Lehmann's bounds on two ¹Σ⁺ levels of LiHeH₂⁵⁺ (line, R = 2.5 bohr)

Two electrons move in the continuum around fixed nuclei: H(1), Li, He and H(2) lie on a line in that order, with spacing R, where R = 2.5. In atomic units Ĥ = h₁ + h₂ + 1/r₁₂, with h = −∇²/2 − 1/r_H(1) − 3/r_Li − 2/r_He − 1/r_H(2). Energies omit the nuclear repulsion, 2/2.5 + 3/2.5 + 6/2.5 + 2/5 + 3/5 + 1/7.5 ≈ 5.533. The point group is C∞v, of whose rotations about the z axis only multiples of 45° are used to sort the states. In the sector ¹Σ⁺ (totally symmetric), the levels are E₀ ≤ E₁ ≤ …, with each multiplet counted once. Enclose the lowest few together.

Energy bounds are rounded outwards (lower ones and ρ down, upper ones up), and certified gaps are rounded up. The height above E₀ and its percentage come from the printed bounds.

The states of h below −1.21 are counted by the eigenvalues above 1 of its Birman–Schwinger kernel. Expanding that in 2024 Sturmians, with a bound on the rest, shows that eigenvalue number 24 is at most 0.982, so there are only 23: 9×σ + 5×π + 2×δ. Gaussian orbitals |i⟩ approximate those, and 5×σ + 2×π more allow for correlation. Bounds on their residuals prove h ≥ Σ eᵢ|i⟩⟨i| − 1.21(1 − P), where P projects on all 32. These are the main ones used below, with their radius about the centre of charge, their mean inverse distance from each kind of centre (which shows where they sit) and their e:

orbital | √⟨r²⟩ | ⟨1/r_H(1)⟩ | ⟨1/r_Li⟩ | ⟨1/r_He⟩ | ⟨1/r_H(2)⟩ | e
1σ | 1.21 | 0.40 | 3.00 | 0.40 | 0.20 | −5.907
2σ | 1.58 | 0.21 | 0.43 | 1.97 | 0.39 | −3.822
3σ | 2.03 | 0.47 | 0.76 | 0.59 | 0.25 | −2.571
4σ | 2.5 | 0.59 | 0.77 | 0.40 | 0.21 | −2.437
5σ | 3.4 | 0.18 | 0.28 | 0.58 | 0.88 | −2.074
6σ | 3.3 | 0.82 | 0.52 | 0.31 | 0.25 | −1.838

Without repulsion a configuration has its bare energy, the sum of its e. A state with an electron outside P is only known to lie above −5.907 − 1.21 = −7.117, a ceiling on every bound from these orbitals. Bazley's projection restores part of the repulsion: by Cauchy–Schwarz, 1/r₁₂ is at least the operator that is (Q r₁₂ Q)⁻¹ on a set Q of configurations and 0 elsewhere, so that replacement lowers every level.

Alone in Q, a configuration is lifted by 1/⟨r₁₂⟩, which is less than its true ⟨1/r₁₂⟩, while the others stay at their bare energies. The lowest few are:

sector | configuration | bare | ⟨r₁₂⟩ | bare + 1/⟨r₁₂⟩ | ⟨1/r₁₂⟩
¹Σ⁺ | (1σ)² | −5.907 − 5.907 = −11.814 | 0.7300 | −10.44 | 1.87
¹Σ⁺ | 1σ 2σ | −5.907 − 3.822 = −9.729 | 2.517 | −9.33 | 0.436
¹Σ⁺ | 1σ 3σ | −5.907 − 2.571 = −8.478 | 1.762 | −7.91 | 0.785
¹Σ⁺ | 1σ 4σ | −5.907 − 2.437 = −8.344 | 2.019 | −7.85 | 0.712
¹Σ⁺ | 1σ 5σ | −5.907 − 2.074 = −7.981 | 4.204 | −7.74 | 0.279
¹Σ⁺ | 1σ 6σ | −5.907 − 1.838 = −7.745 | 2.634 | −7.37 | 0.523
¹Σ⁺ | (2σ)² | −3.822 − 3.822 = −7.644 | 1.117 | −6.75 | 1.23

That projection supplies a ρ ≤ Eₙ. Take the lowest n Ritz functions ψ of K correlated Gaussians, with upper bounds λ and residuals r = (Ĥ − λ)ψ. If their matrix of (Ĥ − x)(Ĥ − ρ) has k negative eigenvalues, then at least k levels lie between x and ρ, so Eₙ₋ₖ > x. That is Lehmann's bound. Even with half its kinetic energy, h is certified to stay above −12.8. So with T the electrons' kinetic energy and any s > 0, Ĥ + c ≥ (T + s)/2 for c = 25.6 + s/2. Dividing the product by Ĥ + c gives a weighted bound, in which (ρ + c)μ takes the place of ‖r‖² when x is near λ, for a certified μ ≥ 2⟨r|(T + s)⁻¹|r⟩. For comparison, "one by one" estimates the gap from applying that to single functions from the top down, each taking as its ρ the better of the result for the level above and Bazley's bound on it.

¹Σ⁺ has 14·15/2 (σ⊗σ) + 7·8/2 (π⊗π) + 2·3/2 (δ⊗δ) = 136 configurations. With Q made from the lowest orbitals:

orbitals | size of Q | E₀ ≥ | E₁ ≥ | E₂ ≥
1 | 1 | −10.445 | −9.729 | −8.478
2 | 3 | −10.442 | −9.329 | −8.478
3 | 6 | −10.439 | −9.321 | −8.344
5 | 7 | −10.436 | −9.321 | −8.344
7 | 16 | −10.400 | −9.317 | −7.895
11 | 31 | −10.388 | −9.313 | −7.885
23 | 63 | −10.378 | −9.313 | −7.877
26 | 96 | −10.363 | −9.309 | −7.864
32 | 136 | −10.246 | −9.307 | −7.858

Take n = 2, ρ = −7.858, s = 10 and c = 30.6. In brackets is each Ritz value's gap to its weighted lower bound, with both rounded outwards:

K | λ₀ | λ₁ | seconds
8 | −10.011 (1.383) | −9.216 (1.932) | 0.4
16 | −10.078 (0.227) | −9.275 (0.466) | 0.7
32 | −10.088 (0.024) | −9.289 (0.085) | 1.4
64 | −10.0893 (0.0041) | −9.2920 (0.0100) | 3.6
128 | −10.08951 (0.00036) | −9.2922 (0.0012) | 12
256 | −10.089528 (0.000038) | −9.292294 (0.000090) | 44

At K = 256, the certified gaps compare with the estimates from the matrix's diagonal alone:

level | ‖r‖²/(ρ − λ) | unweighted gap | μ(ρ + c)/(ρ − λ) | weighted gap | one by one
E₀ | 0.448/2.231528 ≈ 0.20 | 0.21 | 3.64×10⁻⁶·22.742/2.231528 ≈ 3.7×10⁻⁵ | 0.000038 | 9.7×10⁻⁵
E₁ | 0.434/1.434294 ≈ 0.30 | 0.31 | 5.60×10⁻⁶·22.742/1.434294 ≈ 8.9×10⁻⁵ | 0.000090 | 8.9×10⁻⁵

level | leading configurations (uncertified) | best enclosure | height above E₀
E₀ | (1σ)² 96% | [−10.089566, −10.089528] | —
E₁ | 1σ 2σ 98% | [−9.292384, −9.292294] | [0.797144, 0.797272] (±0.0080%)